Error bounds on the local spin of As in AsN

AsN has a bond of 1.61 Å, with z pointing from As to N. Ĥ is the Coulomb Hamiltonian of 10 electrons (30 more are frozen) in 8 orbitals: 8σ² 9σ² 10σ² 4π⁴ of Hartree–Fock (RHF) in cc-pVTZ, and the 3 virtual combinations closest to the STO-3G space. Its rounded integrals define a finite-basis problem, not the continuum one. Energies are in mEh, with totals counted from E(RHF) = −2288.639 Eh. The Fock levels are 8σ −1097 (66% on N), 9σ −664 (62% on As), 10σ −459 (57% on N), 4π −413 (55% on N), 5π 122 (55% on As) and 11σ 466 (62% on As). Percentages are uncertified weights of orbitals on atoms and, below, of vectors in excitations i → a of the RHF determinant (only the largest are listed).

ψ is the lowest of 328 ¹A₁ states (in C₂v), and A is the local spin of As, S² of the electrons in its valence atomic orbitals. Operators are projected on these states. Atomic orbitals are the valence STO-3G functions, projected on the active orbitals and Löwdin-orthogonalized. Enclose ⟨A⟩ in ψ from the means E, a and standard deviations σ, Δ of Ĥ, A in trial states φ: configuration interaction truncated by excitation rank. A sharp floor under the second level may be used. Bounds are rounded outwards. Widths are taken from the printed bounds; other table entries, intermediate steps and diagnostics use unrounded values.

As an exception, ratios quoted in the text come from the printed numbers. Bounds on sin θ are rounded up, and the worst-case cos θ down.

On the ¹A₁ states, verified factorizations give A₋ = 0 ≤ A ≤ A₊ = 3.75. The determinant's Δ² = 0.978² is 48% 4π² → 5π², 23% 8σ 4π → 5π 11σ and 13% 10σ 4π → 5π 11σ, and its σ² = 429² is 41% 4π² → 5π², 26% 10σ 4π → 5π 11σ and 14% 8σ 4π → 5π 11σ. The second ¹A₁ level (94% 4π → 5π), rounded down, is β = 116. A verified Cholesky factorization of Ĥ − β plus a rank-one term proves that only ψ lies below it (this step needs the whole matrix, and is not timed below).

Write ψ = φ cos θ + χ sin θ, with χ ⊥ φ. Any admixture of levels above β adds to the spread of φ's energy, so (Temple, Eckart) tan θ ≤ σ/(β − E), which for CISD is 169.8/(116 + 120.4): at worst, sin θ = 0.584 and cos θ = 0.8117. If B ⪰ 0 has mean b in φ, Cauchy–Schwarz gives ⟨B⟩ ≥ ⟨ψ|B|φ⟩²/b ≥ (b cos θ − Δ sin θ)²/b for a positive bracket (Weinhold). Here a = 1.457 and Δ = 1.114. For B = A the bracket is 1.457×0.8117 − 1.114×0.584 = 0.532, so ⟨A⟩ ≥ 0.532²/1.457 ≈ 0.19. For B = 3.75 − A the bracket is 2.293×0.8117 − 1.114×0.584 = 1.211, so ⟨A⟩ ≤ 3.75 − 1.211²/2.293 ≈ 3.2.

The same steps for each trial state, with the milliseconds taken to find it, give:
φ | dimension | ms | E | σ | a | Δ | sin θ ≤ | lower | upper
RHF | 1 | <0.1 | 0.0 | 429 | 1.097 | 0.978 | 0.966 | A₋ | A₊
CISD | 44 | 0.3 | −120.4 | 170 | 1.457 | 1.11 | 0.584 | 0.19 | 3.11
CISDT | 127 | 0.7 | −122.2 | 155 | 1.450 | 1.11 | 0.546 | 0.25 | 3.00
CISDTQ | 251 | 3 | −133.6 | 40.4 | 1.506 | 1.16 | 0.160 | 1.12 | 1.92
CISDTQ5 | 309 | 4 | −133.9 | 25.7 | 1.506 | 1.16 | 0.103 | 1.26 | 1.76

The RHF value, 1.097, is first excluded by CISDTQ, and CISDTQ5 proves that correlation in this space raises ⟨A⟩ by 0.16 to 0.67. The width at CISDTQ5 is 122% of 0.411, the distance from RHF's 1.097 to the uncertified true 1.508.

Diagonalization (uncertified) gives E₀ = −134.18 and ⟨A⟩ = 1.5075, and locates the slack. For some of the trial states, the table compares the bound on sin θ that an exact E₀ would allow with the true value, and then shows what the error χ is made of and how much it changes ⟨A⟩:
φ | E − E₀ | Eckart's √((E − E₀)/(β − E₀)) | true sin θ | χ | cosine of χ and (A − a)φ | linear term, sin 2θ ⟨χ, Aφ⟩ | ⟨A⟩ − a
CISD | 14 | 0.24 | 0.092 | 75% quadruples | 0.25 | 0.051 | 0.050
CISDT | 12 | 0.22 | 0.087 | 84% quadruples | 0.30 | 0.058 | 0.057
CISDTQ | 0.56 | 0.048 | 0.015 | 48% 5-fold excitations | 0.043 | 0.0015 | 0.0014
CISDTQ5 | 0.25 | 0.032 | 0.010 | 95% 6-fold excitations | 0.074 | 0.0017 | 0.0017

At CISDT, the bound on sin θ is 6.3 times the truth: it allows for an error only 250 above E₀, while the root-mean-square excitation is 1790.

With CISDTQ5's sin θ ≤ 0.103, other observables are bounded too:
observable | range | RHF | a | Δ | lower | upper
occupation of 5π, the number of electrons in that shell | [0, 4] | 0 | 0.20 | 0.609 | 0.09 | 0.37
kinetic energy, ½Σp² over the 10 active electrons (in Eh) | [19.39, 26.58] | 20.4 | 20.60 | 0.962 | 20.39 | 20.86

Varying As–N, with new orbitals, CISDTQ5 gives:
As–N | β − E | σ | sin θ ≤ | range | a | Δ | lower | upper
1.40 Å | 316 | 14.8 | 0.0467 | [0, 3.75] | 1.39 | 1.11 | 1.28 | 1.50
1.61 Å | 250 | 25.7 | 0.103 | [0, 3.75] | 1.51 | 1.16 | 1.26 | 1.76
1.90 Å | 187 | 45.9 | 0.239 | [0, 3.75] | 1.74 | 1.23 | 1.11 | 2.38
2.20 Å | 150 | 67.6 | 0.411 | [0, 3.75] | 2.12 | 1.28 | 0.93 | 3.19
2.60 Å | 123 | 45.5 | 0.348 | [0, 3.75] | 2.95 | 1.14 | 1.90 | 3.60